Testing a trial state with one node for a sextic single well

A particle on the line has H = −d²/dx² + V with V = 4x⁶ + x/2 (ħ²/2m = 1). E₀ < E₁ < … are its levels. The state ψ = (x − 1/3)φ with φ = e^(−3x²/2) has as many nodes as the eigenfunction of E₁, and mean energy C. Prove or refute the claim E₁ ≤ C.

Bounds are rounded outwards (lower ones down, upper ones up), and C is rounded towards E₁. Gaps and percentages come from the rounded numbers as printed.

The variational principle covers the trial state only if it is orthogonal to the exact lowest state. Here ψ′/φ = −3x² + x + 1. Averaging over the normalized φ², x is Gaussian with mean 0 and variance 1/6, so ⟨x⟩ = 0, ⟨x²⟩ = 1/6, ⟨x³⟩ = 0, ⟨x⁴⟩ = 1/12, ⟨x⁶⟩ = 5/72, ⟨x⁷⟩ = 0 and ⟨x⁸⟩ = 35/432. Then
  norm = ⟨x² − 2x/3 + 1/9⟩ = 1/6 + 1/9 = 5/18
  kinetic = ⟨9x⁴ − 6x³ − 5x² + 2x + 1⟩ = 3/4 − 5/6 + 1 = 11/12
  potential = ⟨4x⁸ − 8x⁷/3 + 4x⁶/9 + x³/2 − x²/3 + x/18⟩ = 35/108 + 5/162 − 1/18 = 97/324
so C = (11/12 + 97/324)/(5/18) = 197/45 < 4.378.

The harmonic potential V₀ = 121x²/25 + 363x/625 has levels eₙ = (11/5)(2n + 1) − 1089/62500. Since
  V − V₀ + 3973/1875 = 4x⁶ − 121x²/25 − 101x/1250 + 3973/1875 = (x − 4/5)²[(x + 4/5)²(4x² + 128/25) + 11/10000] + (741/10000)(x − 8/15)² ≥ 0
min–max gives E₁ ≥ 411411/62500 − 3973/1875 = 836933/187500. That exceeds C, so the claim is false.

A second Ritz value is always an upper bound. Take φ = e^(−3x²/2) and the orthogonal χ = xφ. Matrix elements are taken as (g, Hh) = ∫(g′h′ + Vgh). Averaging over the normalized φ², x is Gaussian with mean 0 and variance 1/6, so ⟨x⟩ = 0, ⟨x²⟩ = 1/6, ⟨x³⟩ = 0, ⟨x⁴⟩ = 1/12, ⟨x⁶⟩ = 5/72, ⟨x⁷⟩ = 0 and ⟨x⁸⟩ = 35/432. Then
  (φ, Hφ) = ⟨4x⁶ + 9x² + x/2⟩ = 5/18 + 3/2 = 16/9
  (φ, Hχ) = ⟨4x⁷ + 9x³ + x²/2 − 3x⟩ = 1/12
  (χ, Hχ) = ⟨4x⁸ + 9x⁴ + x³/2 − 6x² + 1⟩ = 35/108 + 3/4 − 1 + 1 = 29/27
  ‖χ‖² = ⟨x²⟩ = 1/6
The Ritz values solve (E − 16/9)(E − 58/9) = 1/24, so E₀ ≤ 37/9 − √((7/3)² + 1/24) = 37/9 − √790/12 < 1.769 and E₁ ≤ 37/9 + √((7/3)² + 1/24) = 37/9 + √790/12 < 6.454.

So 4.463 ≤ E₁ ≤ 6.454, a gap of 44% of the spacing E₁ − E₀ (4.53). Numerically (uncertified) E₁ ≈ 6.1369. On the same scale the lower bound misses it by 37%, and the upper by 7.0%.